A pseudospin-9/2 Bose gas with collision energies 4, 6, 1, 0, 7: bounds for all particle numbers

N bosons share the 10 states of a pseudospin f = 9/2, such as the lowest Landau level of a sphere with 9 vortices. With n_F the number of pairs of total spin F = 1, 3, 5, 7, 9,
H = 4 n₁ + 6 n₃ + n₅ + 7 n₉.
Bound the ground-state energy E_N for every N, and the energy per pair e = lim 2E_N/N².

Bounds are rounded outwards (lower ones down, upper ones up), and the certificate's constant and x_F terms down. Gaps and percentages come from the printed numbers.

The energy per pair is linear in the fractions x_F of pairs with each F, and any condensate bounds it from above. In one Zeeman state the x_F are squared Clebsch–Gordan coefficients, and the energies are about 7 for |9/2⟩, 3.706 for |7/2⟩, 3.288 for |5/2⟩, 4.239 for |3/2⟩ and 4.139 for |1/2⟩. The lowest has x = (0, 0, 21/65, 56/221, 36/85). Among all superpositions of two Zeeman states, the following have the two lowest interior minima. The state √p |7/2⟩ + √(1 − p) |−5/2⟩ has at most (63/17) p² + (3633/1105) (1 − p)² + 4.0190 p(1 − p), which is at most 2.739 at p = 0.43. The state √p |7/2⟩ + √(1 − p) |−7/2⟩ has at most (63/17) p² + (63/17) (1 − p)² + 3.9758 p(1 − p), which is at most 2.847 at p = 1/2. Varying all 10 amplitudes gives e ≤ 2.683, with x ≈ (0.10639, 0.05096, 0.23037, 0.36639, 0.24589).

For k = 1, …, 9, the rank-k multipole's square, N + 2 Σ R_k(F) n_F with the 6j symbol R_k(F) = 10{9/2 9/2 F; 9/2 9/2 k}, isn't negative. So G_k = Σ R_k(F) x_F ≥ −1/(N − 1), which tends to 0. Minimizing over the x_F under such conditions bounds e from below. Start from e ≥ 0 at x₇ = 1, and each time impose the violated one that gains most. Bounds come from the unrounded minima.
1. G₂ = (58 x₁ + 23 x₃ − 19 x₅ − 32 x₇ + 36 x₉)/66 is −16/33 there. Imposing G₂ ≥ 0 gives e ≥ 1.422, at x₁ = 16/45 and x₇ = 29/45. In its place, G₃ (which was −0.26) would give 0.366.
2. G₁ = (−95 x₁ − 75 x₃ − 39 x₅ + 13 x₇ + 81 x₉)/99 is −0.257 there. Imposing G₁ ≥ 0 gives e ≥ 2.097, at x₁ = 5/22, x₇ = 41/68 and x₉ = 127/748. In its place, G₃ (which was −0.44) would give 1.657 and G₈ (which was −0.15) would give 1.641.
3. G₃ = (−4550 x₁ + 555 x₃ + 2709 x₅ − 1568 x₇ + 1764 x₉)/6006 is −0.280 there. Imposing G₃ ≥ 0 gives e ≥ 2.482, at x₁ ≈ 0.136, x₅ ≈ 0.277, x₇ ≈ 0.350 and x₉ ≈ 0.237. In its place, G₈ (which was −0.090) would give 2.439.
All 9 now hold. As Σ x_F = 1,
4 x₁ + 6 x₃ + x₅ + 7 x₉ ≥ 2.4817 + 4.863 G₂ + 1.785 G₁ + 1.376 G₃ + 3.0487 x₃,
so for every N, 2.4817 N(N − 1) − 8.024 N ≤ 2E_N ≤ 2.683 N(N − 1). This certificate is rounded. The unrounded one, which isn't printed, proves the stronger 2.482.

Unrounded, the best condensate has, for k ≤ 8, G₁ ≈ 0.018, G₂ ≈ 0.0014, G₃ ≈ 0.0046, G₄ ≈ 0.16, G₅ ≈ 0.061, G₆ ≈ 0.14, G₇ ≈ 0.14, G₈ ≈ 0.039. With its energy rounded up to 2.683, the excess of 0.2013 over 2.4817 comes from the certificate's terms (multiplier times value in the unrounded state), led by 3.0487·0.0510 for x₃ (77%), 1.785·0.0178 for G₁ (16%), 4.863·0.00142 for G₂ (3%) and 1.376·0.00458 for G₃ (3%). The other 1% is rounding.

Any q of the bosons have at least the q-particle ground energy, so that energy per pair also bounds e. It can be taken for the plain H, or after subtracting the best multiples of the G_k.
q | levels | e ≥, plain | e ≥, with G_k | gap | time
2 | 5 | 0.000 | 2.482 | 22% | <1 ms
3 | 15 | 0.699 | 2.482 | 22% | 0.2 s
4 | 43 | 1.258 | 2.482 | 22% | 0.4 s
6 | 227 | 1.739 | 2.493 | 21% | 1 s
8 | 910 | 2.052 | 2.509 | 19% | 4 s
Gaps are shares of 18/5 − 2.683, the gain over the mean pair energy. So 2.509 ≤ e ≤ 2.683, with the lower bound from the row q = 8, whose own certificate isn't printed. With the energy capped at that upper bound, the linear program proves that the optimal condensate has 0.097 ≤ x₁ ≤ 0.144 and a spin per boson, √(24.75 G₁), of at most 1.67.

At finite N, the bounds on E_N are:
N | ≥ (same certificate) | ≥ (linear program at this N) | ≤ (diagonalization) | ≤ (condensate)
5 | 4.7 | 7.4 | 14.5 | 26.9
6 | 13.1 | 13.8 | 26.1 | 40.3
8 | 37.3 | 37.4 | 57.5 | 75.2
9 | 53.2 | 53.2 | 76.9 | 96.6
12 | 115.6 | 115.7 | 150.4 | 177.1